Torsional levels of propionyl chloride

Let φ be the O–C–C–C dihedral angle of propionyl chloride (SMILES CCC(=O)Cl). In cm⁻¹, on 2π-periodic functions,

H = −(d/dφ)F(d/dφ) + V, F = 0.991 − 0.096 cos φ + 0.15 cos 2φ,
V = 459 − 203 cos φ + 32 cos 2φ − 245 cos 3φ − 48 cos 4φ + 5 cos 5φ.

V was fitted to MP2/def2-TZVP energies along a relaxed scan (rms error 4 cm⁻¹), and F to the inverse reduced moment of inertia; the rounded numbers define H. Let E₀ < E₁ < … be the levels whose states are even in φ. Bound the ground level E₀ and the spacings above it, and find what they prove about the shape of propionyl chloride. All claims are about this model, not about experiment.

Bounds, including derived ones, the tabulated min U and any figure marked "at least", are rounded outwards (lower ones down, upper ones up). Percentages come from the printed numbers.

Between 0° and 180°, V peaks at 59° (613.1) and 180° (886.0). The well at 0° has V = 0.000 and V″ = 2923.00, so its harmonic quantum is √(2·1.04500·2923.00) = 78.161 and its harmonic ground level 39.081. The well at 108° has V = 277.720 and V″ = 2191.51, so its harmonic quantum is √(2·0.901620·2191.51) = 62.863 and its harmonic ground level 309.152.

For any S(φ), Barta's inequality with exp S gives E₀ ≥ min U, where U = V − (FS′)′ − FS′². A cosine series S makes U a polynomial in cos φ, whose minimum is checked by Sturm's theorem.

S = 17.8 cos φ gives U ≈ 313.9 − 179.1 cos φ + 163.5 cos 2φ − 248.6 cos 3φ − 36.1 cos 4φ + 5.0 cos 5φ, with the minima 18.6 at 0° and 18.9 at 107°.

S = 19.73 cos φ + 4.205 cos 2φ gives a U with the minima 38.145 at 7° and 38.438 at 92°.

S = 15.93724 cos φ + 6.838893 cos 2φ − 0.743713 cos 3φ gives a U with the minima 38.246368 at 0°, 38.246370 at 11° and 38.246386 at 56°.

cosines in S | best min U found | distance to the upper bound 38.246467, relative to the zero-point energy 38.2 | time
1 | 18.6 | 51% | 80 ms
2 | 38.14 | 0.28% | 100 ms
3 | 38.246367 | 0.00026% | 200 ms

Excited levels need another argument. Keep cos mφ for m ≤ M. Within the omitted waves H ≥ 0.833m², and only the first 5 of them couple back, so a finite matrix bounds every level from below. That floor passes E₂ only from m ≈ √(308.7/0.833) = 19.3. The upper ends are Ritz values, and the results after this table use M = 36. Rows that would repeat the one above are left out.

M | E₀ | E₂ | time
6 | [−54, 66] | [41, 383] | 7 ms
12 | [29, 40] | [120, 310] | 10 ms
18 | [38.228, 38.257] | [226, 309] | 10 ms
24 | [38.246449, 38.246484] | [308.687228, 308.687289] | 20 ms
30 | [38.246466, 38.246467] | [308.687274, 308.687275] | 30 ms

In this table Barta's bound with 3 cosines is passed at M = 24. The lowest harmonic level, 39.081, is too high by at least 0.83.

With E₁ in [185.7997, 185.7998], the spacing E₁ − E₀ is 147.55 to 147.56. The same truncation works in the other sector, where the bounds are subtracted before rounding. Among sin mφ, the lowest level is 75.278 to 75.279 above E₀. E₀ is about 574.9 below the lowest peak, at 59°.

Which levels belong to the well at 108°? A Ritz vector's residual, over the certified distance to the neighbouring levels, bounds the error in any probability (Davis–Kahan), here by 6×10⁻⁶. The weights from 59° to 180°, with its symmetric images, are:

level | energy | weight
E₀ | [38.246466, 38.246467] | ≤ 0.001
E₁ | [185.7997, 185.7998] | ≤ 0.001
E₂ | [308.687274, 308.687275] | ≥ 0.999

So E₂ is the first of these levels to lie mostly in that range, and it is below the well's rim, 613.1. That conformer of propionyl chloride is 270.44 to 270.45 cm⁻¹ above the ground level. Against the well at 0°, the minima alone would say 277.72, and the harmonic levels 270.07.

Gaps and ratios use the printed bounds unless stated. Intermediate decimals and uncertified values are each rounded from full precision, but the harmonic levels and the differences between wells use the printed ones.